The best shape of cluster for the ionic t–V model on the square lattice at n = 5/6

Spinless fermions move on an infinite two-dimensional lattice with sites A and B in each cell. Each cell's bonds, with the far end's cell offset in brackets, are A–B, B–A(1,0), B–A(0,1), B–A(1,1). Each site has four bonds.

  H = Σ_bonds [−t T_ij + V n_i n_j] + Σ_sites ε n_i,

with T_ij = c†_i c_j + h.c. and n_i = c†_i c_i. Here t = 1 and V = 4; ε = −0.25 on A; ε = 0.25 on B. There are n = 5/6 fermions per site, or 5/3 per cell, and e is the ground-state energy per site.

Which of these clusters of nine sites gives the highest lower bound on e? Sites are named by position, so B10 is site B of cell (1,0).
  (a) A00 B00 A01 B02 A10 A11 B11 A12 B12
  (b) A00 B00 A01 B01 A02 A10 B10 B11 A21
  (c) A01 B01 A02 B10 A11 A12 B12 A21 A22
  (d) B00 B01 A02 B02 B03 B10 A11 A12 A13
  (e) A00 B00 B01 B02 B10 A11 B11 A12 A13
  (f) A00 B00 A01 B01 A10 B10 A11 B11 A12
  (g) B00 A01 B01 A02 B02 B10 A11 B11 A12
  (h) B00 A01 B01 A10 B10 A11 B11 A12 A21
  (i) B01 B10 A11 B11 A12 B12 A21 B21 A22

Bounds are rounded outwards (lower ones down, upper ones up). Gaps come from the printed numbers.

Averaging a ground state over the lattice's symmetries keeps its energy and gives equivalent terms equal means. So if a cluster operator h has the same total coefficient, for each type of term, as one cell of H − μ Σ n_i, then 2e − (5/3)μ = ⟨h⟩, which is at least the lowest level λ of h over all sectors of particle number. Each bound has its own best μ, and a cluster's means refer to a mixture of the lowest states of h with the right density. A cell has four bonds, so with the sites numbered as listed, equal weights are:
cluster | bonds | shape | weight of a bond | of a site (A, B)
(a) | 12 23 25 26 48 67 78 89 | tree | 1/2 | 1/5, 1/4
(b) | 12 23 26 34 45 67 79 89 | tree | 1/2 | 1/5, 1/4
(c) | 12 23 25 26 45 48 67 79 | tree | 1/2 | 1/6, 1/3
(d) | 17 23 27 28 34 48 49 59 67 | 4-ring, five dangling sites | 4/9 | 1/4, 1/5
(e) | 12 26 36 38 48 49 56 67 78 | 4-ring, five dangling sites | 4/9 | 1/4, 1/5
(f) | 12 23 25 27 34 47 49 56 67 78 89 | three 4-rings, one dangling site | 4/11 | 1/5, 1/4
(g) | 12 17 23 34 37 39 45 59 67 78 89 | three 4-rings, one dangling site | 4/11 | 1/4, 1/5
(h) | 12 14 16 23 36 38 45 56 59 67 78 79 | four 4-rings | 1/3 | 1/5, 1/4
(i) | 13 15 23 27 34 45 47 49 56 69 78 89 | four 4-rings | 1/3 | 1/4, 1/5

Upper bounds come from trial states. Uncorrelated sites, filled at random so as to minimize just the on-site terms, have energy 127/24. A Hartree–Fock state with about equal densities on equivalent sites gives e ≤ 4.9174. Separate strips holding 11/12 of the bonds, in matrix-product states of bond dimension 120, give e ≤ 4.9147. A gap is the distance from a lower bound to 4.9147, relative to the energy 127/24 − 4.9147 ≈ 0.3770 gained over the uncorrelated sites.

Each bound is at its best μ. N lists the particle numbers in one optimal mixture, with uncertified probabilities.
cluster | equal weights | optimized weights | gap | N | seconds
(a) | 2.5732 | 4.7088 | 55% | 7 (0.48), 8 (0.52) | 0.2
(b) | 3.8708 | 4.7021 | 56% | 7 (0.48), 8 (0.52) | 0.2
(c) | 3.7268 | 4.7167 | 53% | 5 (0.02), 7 (0.37), 8 (0.61) | 0.2
(d) | 3.3484 | 4.7123 | 54% | 7 (0.51), 8 (0.49) | 0.2
(e) | 3.4020 | 4.7228 | 51% | 7 (0.50), 8 (0.50) | 0.3
(f) | 3.7285 | 4.7768 | 37% | 7 (0.49), 8 (0.51) | 0.3
(g) | 3.7107 | 4.7767 | 37% | 7 (0.51), 8 (0.49) | 0.2
(h) | 4.2717 | 4.7841 | 35% | 7 (0.49), 8 (0.51) | 0.1
(i) | 4.2121 | 4.7834 | 35% | 7 (0.51), 8 (0.49) | 0.2

Cluster (h) is best either way. Reweighting helps (a) most, by 2.1356.

The weights of (b), at μ = 19.1, round to
  h = −0.09 T_12 − 0.69 T_23 − 0.92 T_26 − 0.55 T_34 − 0.24 T_45 − 0.78 T_67 − 0.5 T_79 − 0.23 T_89 + 1.47 n_1 n_2 + 3.17 n_2 n_3 + 2.82 n_2 n_6 + 2.08 n_3 n_4 + 1.03 n_4 n_5 + 2.61 n_6 n_7 + 1.76 n_7 n_9 + 1.06 n_8 n_9 − 1.36 n_1 − 6.33 n_3 − 1.21 n_5 − 6.98 n_6 − 3.47 n_9 − 8.68 n_2 − 3.65 n_4 − 5.31 n_7 − 1.21 n_8.
With 0, 1, 2, … fermions the lowest levels are about 0.00, −9.25, −14.94, −18.82, −21.22, −22.07, −22.430, −22.430, −22.430, −22.20. The proved minimum gives e ≥ [−22.4297 + 19.1 × 5/3]/2 ≥ 4.7018. A separate certificate, not shown, has less rounded coefficients, and its own minimum over all particle numbers gives 4.7021.

For (h), at μ = 17.51, h is the sum over rows of the coefficient times the average of the operators.
operators | equal share | mean at equal shares (uncertified) | optimized coefficient, rounded
T_ij, total −4:
  T_12, T_14, T_23, T_38, T_45, T_59, T_78, T_79 | 2/3 | 0.13 | −2.13
  T_16, T_36, T_56, T_67 | 1/3 | 0.21 | −1.87
n_i n_j, total 16:
  n_1 n_2, n_1 n_4, n_2 n_3, n_3 n_8, n_4 n_5, n_5 n_9, n_7 n_8, n_7 n_9 | 2/3 | 0.83 | 6.81
  n_1 n_6, n_3 n_6, n_5 n_6, n_6 n_7 | 1/3 | 0.05 | 9.19
n_i on A, total −17.76:
  n_2, n_4, n_8, n_9 | 4/5 | 0.88 | −7.56
  n_6 | 1/5 | 0.06 | −10.2
The terms that leave no choice add −17.26(n_1 + n_3 + n_5 + n_7)/4.
The levels are about 0.00, −10.35, −12.75, −15.09, −17.99, −18.93, −19.52, −19.617, −19.613, −19.02. The proved minimum gives e ≥ [−19.6166 + 17.51 × 5/3]/2 ≥ 4.7833. A separate certificate with less rounded coefficients gives 4.7841. Equal weights let ⟨n_2⟩ exceed ⟨n_6⟩ by 0.82, and the optimum brings both to about 0.84.

The gap 0.1306 of (h) splits among the terms of H by the difference of their uncertified means:
term | coefficient per site | mean in the bound | in the best trial state | part of the gap
T_ij | −2 | 0.28084 | 0.22811 | 0.1055
n_i n_j | 8 | 0.66859 | 0.67195 | 0.0269
n_i on A | −0.125 | 0.84475 | 0.85191 | −0.0009
n_i on B | 0.125 | 0.82191 | 0.81475 | −0.0009

Two shapes can share H, each adding its own λ. Pairing (h) with (a), (b), (c), (d), (e), (f), (g) or (i) gains nothing at this precision.

Result: 4.7841 ≤ e ≤ 4.9147, a gap of 35%. The lower bound comes from the separate certificate for cluster (h).

With V tripled, the optimized bounds become (a) 15.3799, (b) 15.3717, (c) 15.3874, (d) 15.3839, (e) 15.3960, (f) 15.4603, (g) 15.4603, (h) 15.4664 and (i) 15.4648, so the lead is unchanged.